Free energy of a lattice gas with plaquette interactions

Each site of the infinite square lattice is empty (0) or occupied (1). Every 2×2 block has Boltzmann weight 1 with no particle; 2 with just an adjacent pair, three particles or four particles; and is otherwise forbidden. Bound κ = lim Z^(1/N), where Z sums these weights on a rectangle of N sites with free boundaries. The free energy per site is −kT ln κ.

Bounds are rounded outwards (lower ones down, upper ones up). Gaps and percentages come from the printed numbers.

Let λₙ and μₙ be the growth factors of Z per row on an open strip and on a cylinder, with rows of n sites. Building Z column by column instead uses a matrix S that is symmetric, because the weights are mirror symmetric. Rayleigh's principle for S, with half of a strip as trial vector, gives κ^(n−m) ≥ λₙ/λₘ for odd m < n, and tr Sⁿ gives κⁿ ≤ μₙ for even n (Calkin–Wilf).

Each growth factor is the top eigenvalue of a transfer matrix T. Rows equivalent under spatial symmetry form one class, as do those joined by a slash, which continue alike. Entry (i, j) sums the weights of all rows of class j that can follow one of class i. Rows that are forbidden, or that nothing can follow, are left out.

Strip of 1, on 0, 1: T = [1 1; 1 1], so λ₁ = 2.
Strip of 2, on 00, 01, 11: T = [1 0 2; 0 2 2; 2 4 2] has the characteristic factor x³ − 5x² − 4x + 12, so λ₂ ≈ 5.3280.
Cylinder of 2, joined both ways round, on 00, 01, 11: T = [1 0 4; 0 4 4; 4 8 4] has the characteristic factor x³ − 9x² − 24x + 80, so μ₂ ≈ 10.556.
Strip of 3, on 000, 001, 010/011, 101, 111: T = [1 0 0 0 4; 0 2 0 0 4; 0 0 12 0 4; 0 0 0 4 4; 4 8 12 4 4] maps (13, 14, 40, 16, 53) to (225, 240, 692, 276, 920), so 240/14 ≤ λ₃ ≤ 920/53. Numerically, λ₃ ≈ 17.311.
Cylinder of 3, on 000, 001, 011, 111: T = [1 0 0 8; 0 4 0 8; 0 0 8 8; 8 24 24 8] maps (9, 10, 12, 30) to (249, 280, 336, 840), so 249/9 ≤ μ₃ ≤ 840/30. Numerically, μ₃ ≈ 27.984.
Strip of 4, on 0000, 0001, 0010/0011, 0101/1011, 0110, 0111, 1001, 1111: T = [1 0 0 0 0 0 0 8; 0 2 0 0 0 0 0 8; 0 0 8 0 0 8 0 8; 0 0 0 16 0 8 0 8; 0 0 0 0 8 16 0 8; 0 0 16 16 8 16 0 8; 0 0 0 0 0 0 4 8; 8 16 32 32 8 16 8 8] maps (2, 2, 4, 5, 5, 8, 2, 12) to (98, 100, 192, 240, 264, 408, 104, 616), so 192/4 ≤ λ₄ ≤ 264/5. Numerically, λ₄ ≈ 50.192.
Cylinder of 4, on 0000, 0001, 0011, 0101/0111, 1111: T = [1 0 0 0 16; 0 4 0 0 16; 0 0 8 0 16; 0 0 0 48 16; 16 64 64 96 16] maps (1, 1, 1, 2, 5) to (81, 84, 88, 176, 416), so 81 ≤ μ₄ ≤ 176/2. Numerically, μ₄ ≈ 85.609.

Each eigenvalue lies between a Rayleigh quotient and the largest ratio (Tv)ᵢ/vᵢ of a positive vector (Collatz–Wielandt), and what follows uses those enclosures unrounded, or the exact values. The table skips some odd n, takes the best m, and gives the least gap so far in ln κ over the estimated entropy, Δ ≈ 0.41 per site.
n | m | κ ≥ | κ ≤ | gap/Δ | time
2 | 1 | 2.6640 | 3.2490 | 48% | <0.01 s
3 | 1 | 2.9420 | – | 24% | <0.01 s
4 | 1 | 2.9277 | 3.0418 | 8.1% | <0.01 s
5 | 3 | 2.9900 | – | 4.2% | <0.01 s
6 | 3 | 2.9863 | 3.0200 | 2.4% | <0.01 s
8 | 5 | 3.0062 | 3.0165 | 0.83% | <0.01 s
10 | 7 | 3.0126 | 3.0157 | 0.25% | <0.01 s
12 | 9 | 3.01457 | 3.01551 | 0.076% | 0.03 s
14 | 11 | 3.01518 | 3.01547 | 0.023% | 0.1 s
15 | 13 | 3.015381 | – | 0.0072% | 0.1 s
16 | 13 | 3.015372 | 3.015460 | 0.0064% | 0.5 s

Parity matters here: λ₃/λ₂ = 3.249 exceeds κ. In ln κ, the row n = 4 lies 7.2% of Δ below the best lower bound and 2.1% above the best upper one, whereas the naive λ₄^(1/4) = 2.662 lies 30% below the lower.

Altogether 3.015381 ≤ κ ≤ 3.015460, so 1.103726 ≤ ln κ ≤ 1.103753. Averaging each interaction independently, like Pauling, gives κ ≈ 2 × 19/16 = 2.3750, whose logarithm lies 58% of Δ below the lower bound.